Ranking 4 shapes of H₈⁷⁺

Shape I: Sites 1–8 are fixed in the xy plane at (0,0), (1,0), (1,1), (1,2), (2,1), (2,2), (3,2) and (3,3), in units of 0.9.
Shape II: Sites 1–8 are fixed in the xy plane at (0,1), (1,0), (1,1), (1,2), (2,0), (2,1), (2,2) and (3,1), in units of 0.9.
Shape III: Sites 1–8 are fixed in the xy plane at (0,1), (1,0), (1,1), (2,1), (2,2), (3,2), (3,3) and (4,2), in units of 0.9.
Shape IV: Sites 1–8 are fixed in the xy plane at (0,1), (1,0), (1,1), (1,2), (2,0), (2,2), (3,0) and (3,2), in units of 0.9.
Each site holds a proton. An electron in ℝ³ has H = −½Δ − Σ Zᵢ/rᵢ in atomic units, Zᵢ being the 8 charges and rᵢ its distances to them. How do I, II, III and IV rank by the ground energy E, and by E + U with the nuclear repulsion U?

Bounds are rounded outwards (lower ones down, upper ones up). Differences and the percentage come from the printed bounds.

First, each one's point group, its repulsion, and the upper bound from an atomic orbital exp(−Zᵢrᵢ) on the best site:
I (C₂v): U = 8/0.9 + 6/√1.62 + 2/1.8 + 6/√4.05 + 3/√6.48 + 2/√10.53 + 1/√14.58 is in [19.7522, 19.7523]. Site 3 feels the potential 3/0.9 + 2/1.27 + 1/2.01 + 1/2.55 ≈ 5.80, and gives E ≤ −4.93.
II (D₂h): U = 9/0.9 + 8/√1.62 + 4/1.8 + 6/√4.05 + 1/2.7 is in [21.8594, 21.8595]. Site 3 feels the potential 4/0.9 + 2/1.27 + 1/1.8 ≈ 6.57, and gives E ≤ −5.35.
III (C₂h): U = 7/0.9 + 6/√1.62 + 2/1.8 + 5/√4.05 + 2/√6.48 + 2/√8.1 + 3/√10.53 + 1/√13.77 is in [18.7698, 18.7699]. Site 4 feels the potential 2/0.9 + 2/1.27 + 1/1.8 + 2/2.01 ≈ 5.35, and gives E ≤ −4.76.
IV (C₂v): U = 7/0.9 + 4/√1.62 + 5/1.8 + 8/√4.05 + 2/√6.48 + 2/√8.1 is in [19.1618, 19.1619]. Site 3 feels the potential 3/0.9 + 2/1.27 + 2/2.01 ≈ 5.90, and gives E ≤ −5.01.

By Lieb's monotonicity theorem, E can't fall if none of the 28 distances shrinks.
E(II) ≤ E(III): sending II's sites 1–8 to III's 2, 1, 3, 4, 8, 6, 5, 7 stretches R₁₅ from 2.01 to 3.24, R₁₆ from 1.8 to 2.55, R₁₈ from 2.7 to 3.24, R₂₅ from 0.9 to 3.71, R₂₆ from 1.27 to 2.85, R₂₈ from 2.01 to 3.24 and 3 more.

Write E = −k²/2. Relative to −½Δ + k²/2, each k/rᵢ has the eigenvalue 1/n on the nth shell of Sturmians (hydrogen orbitals with exponent k) about its site. Raising these to 1/(N+1) past shell N can only strengthen the attraction, and dropping them only weaken it, so finite matrices enclose E (Birman–Schwinger). The table has these enclosures, and how many of the 6 pairs they order.
N | I | II | III | IV | by E | by E+U | time
2 | [−7.18, −4.16] | [−7.43, −4.68] | [−6.99, −3.82] | [−6.98, −3.95] | 0 | 0 | 0.2 s
4 | [−6.28, −5.72] | [−6.81, −6.55] | [−5.95, −5.32] | [−6.07, −5.65] | 3 | 4 | 0.2 s
6 | [−6.203, −6.122] | [−6.777, −6.742] | [−5.845, −5.745] | [−6.012, −5.954] | 6 | 6 | 0.4 s
8 | [−6.193, −6.169] | [−6.771, −6.757] | [−5.832, −5.803] | [−6.003, −5.984] | 6 | 6 | 1.1 s
12 | [−6.1877, −6.1816] | [−6.7673, −6.7630] | [−5.8260, −5.8192] | [−5.9989, −5.9936] | 6 | 6 | 8.2 s

With the best bounds above, the differences in E are I − II in [0.575, 0.586], IV − I in [0.182, 0.195] and III − IV in [0.167, 0.180]. So II < I < IV < III. The widest enclosure is 0.73% of the least difference between II and III, 0.937. The single orbitals wrongly put IV below I. The differences in E + U are IV − III in [0.212, 0.225], I − IV in [0.396, 0.408] and II − I in [1.521, 1.532]. So III < IV < I < II.